Eleven strictly correlated electrons in a Gaussian dot

In the continuous plane, eleven electrons have a density ρ ∝ exp(−r²). Pairs at distance d repel with w = exp(−d/2)/d. V is the least mean repulsion of any plan, a joint distribution of the 11 positions with density ρ.

Bounds on V are rounded outwards (lower ones down, upper ones up), and percentages come from the printed numbers unless stated otherwise.

A first bound uses only ∫r²ρ = 11·1 = 11. As Σ_{i<j} d² = 11Σ|r_i|² − |Σr_i|², the mean d² of the 55 pairs is at most (1/5)·11 = 2.2, and since w is falling and convex in d², V is at least 55 times w at that d²: V ≥ 17.6.

Upper bounds. The mean number N(r) within r is 1, 2, … at r = 0.309, 0.448, 0.564, 0.672, 0.779, 0.888, 1.01, 1.14, 1.31, 1.55. Cut ρ into 2200 thin annuli of equal weight, deal them into 200 equally likely configurations, optimize each one's angles and rotate it at random. Placing electrons at N(r) = t, 1 + t, 2 + t, … for 0 < t < 1 gives V ≤ 29.322, the zigzag t, 2 − t, 2 + t, 4 − t, 4 + t, … gives 29.196, and annealing the deal gives 29.128 (17 s).

Lower bounds. Suppose w ≥ g = u(r) + u(r′) + Σ_{l≤L} K_l(r, r′) cos lθ at all radii and mutual angles θ, where each kernel K_l is positive semidefinite. Summed over all pairs and self-pairs, its term is a sum of squared multipole moments, which average at least those of ρ (zero for l > 0). So V ≥ 10∫ρu + ½∬ρρK₀ − ½Σ∫ρK_l(r, r). A semidefinite program finds g in 20 radial splines, and interval arithmetic checks it everywhere, lowering it slightly where needed. Gaps to the best plan are relative to its repulsion:
L | unknowns | V ≥ | gap | time | g at r = r′ = 0.83
0 | 210 | 17.294 | 41% | 4 s | 0.263
1 | 420 | 25.000 | 14% | 7 s | 0.468 + 0.297 cos θ
2 | 630 | 27.788 | 4.6% | 8 s | 0.600 + 0.489 cos θ + 0.151 cos 2θ
3 | 840 | 28.768 | 1.2% | 9 s | 0.684 + 0.615 cos θ + 0.242 cos 2θ + 0.075 cos 3θ
4 | 1050 | 29.046 | 0.28% | 11 s | 0.737 + 0.696 cos θ + 0.308 cos 2θ + 0.120 cos 3θ + 0.033 cos 4θ
6 | 1470 | 29.088 | 0.14% | 14 s | 0.760 + 0.733 cos θ + 0.339 cos 2θ + 0.143 cos 3θ + 0.050 cos 4θ + 0.011 cos 5θ
8 | 1890 | 29.089 | 0.13% | 25 s | 0.760 + 0.733 cos θ + 0.339 cos 2θ + 0.144 cos 3θ + 0.050 cos 4θ + 0.011 cos 5θ
Terms of g under 0.0005 in size are left out.

So 29.089 ≤ V ≤ 29.128. What follows is uncertified. In the best plan, multipole fluctuations account for 10% of the unrounded gap (l = 0), 17% (l = 1), 4% (l = 2), 2% (l = 3), 3% (l = 4) and 2% (l = 5). The rest is any other l, w − g on the plan's pairs, and discretization.

The bound's derivative approximates the Kantorovich potential v = δV/δρ; a trap −v would balance the repulsion. The last three columns are averages over the best plan, for an electron at r and for the count within r:
r | N(r) | ρ | v − v(2) | outward force | distance to nearest neighbour | count's variance
0.14 | 0.21 | 3.4 | 7.70 | 1.8 | 0.58 | 0.17
0.24 | 0.62 | 3.3 | 7.46 | 3.0 | 0.59 | 0.24
0.41 | 1.70 | 3.0 | 6.81 | 4.7 | 0.58 | 0.30
0.54 | 2.78 | 2.6 | 6.14 | 5.5 | 0.60 | 0.25
0.66 | 3.88 | 2.3 | 5.46 | 5.9 | 0.61 | 0.53
0.77 | 4.92 | 1.9 | 4.79 | 6.1 | 0.62 | 0.83
0.89 | 6.02 | 1.6 | 4.07 | 5.9 | 0.69 | 0.02
1 | 6.95 | 1.3 | 3.45 | 5.6 | 0.72 | 0.71
1.2 | 8.39 | 0.83 | 2.43 | 4.6 | 0.79 | 0.51
1.4 | 9.45 | 0.49 | 1.60 | 3.7 | 0.90 | 0.33
1.7 | 10.39 | 0.19 | 0.663 | 2.6 | 1.1 | 0.24
2 | 10.80 | 0.064 | 0 | 1.9 | 1.4 | 0.16

How closely the rounded series for g follow w at r = r′ = 0.83:
θ | w | L = 1 | L = 2 | L = 4 | L = 8
15° | 4.141 | 0.755 | 1.203 | 1.777 | 1.891
30° | 1.878 | 0.725 | 1.099 | 1.477 | 1.530
45° | 1.146 | 0.678 | 0.946 | 1.111 | 1.119
60° | 0.796 | 0.617 | 0.769 | 0.795 | 0.794
75° | 0.597 | 0.545 | 0.596 | 0.582 | 0.590
90° | 0.474 | 0.468 | 0.449 | 0.462 | 0.471
105° | 0.393 | 0.391 | 0.343 | 0.391 | 0.393
120° | 0.339 | 0.320 | 0.280 | 0.339 | 0.338
150° | 0.280 | 0.211 | 0.252 | 0.272 | 0.279
180° | 0.263 | 0.171 | 0.262 | 0.262 | 0.261

Each program's dual is a relaxed pair distribution. In any plan 11 + 2⟨Σ_{i<j} cos lθ⟩ is a mean square, but these distributions need to keep it nonnegative only for l ≤ L:
l | L = 1 | L = 2 | L = 4 | L = 8 | plan
1 | 0.4 | 0.1 | 0.4 | 0.4 | 0.5
2 | −92 | 1.7 | 0.4 | 0.5 | 0.4
3 | 39 | −82 | 2.8 | 1.5 | 1.4
4 | 102 | 48 | 7 | 9 | 8
5 | −31 | 16 | −26 | 1.7 | 2.4
6 | −61 | 76 | 61 | 15 | 12

Some of the plan's configurations, as radii and angles from the outermost, with their repulsion before rounding:
1.5 at 0°, 1.4 at 79°, 1.3 at 285°, 1.2 at 150°, 1.1 at 217°, 0.70 at 37°, 0.66 at 329°, 0.60 at 106°, 0.53 at 258°, 0.50 at 180°, 0.097 at 22°: repulsion 29.2
1.7 at 0°, 1.5 at 85°, 1.3 at 280°, 1.1 at 153°, 1.0 at 215°, 0.76 at 37°, 0.72 at 330°, 0.60 at 103°, 0.52 at 263°, 0.41 at 179°, 0.17 at 15°: repulsion 29.0
1.8 at 0°, 1.6 at 93°, 1.2 at 282°, 1.1 at 160°, 0.95 at 221°, 0.83 at 43°, 0.73 at 336°, 0.63 at 106°, 0.46 at 270°, 0.39 at 180°, 0.22 at 29°: repulsion 28.7
1.7 at 0°, 1.5 at 160°, 1.2 at 260°, 0.94 at 54°, 0.91 at 107°, 0.86 at 309°, 0.84 at 212°, 0.59 at 0°, 0.53 at 161°, 0.33 at 263°, 0.26 at 75°: repulsion 29.3
2.1 at 0°, 1.3 at 170°, 1.1 at 61°, 1.1 at 266°, 0.90 at 116°, 0.88 at 317°, 0.78 at 218°, 0.69 at 8°, 0.42 at 165°, 0.34 at 69°, 0.29 at 281°: repulsion 29.3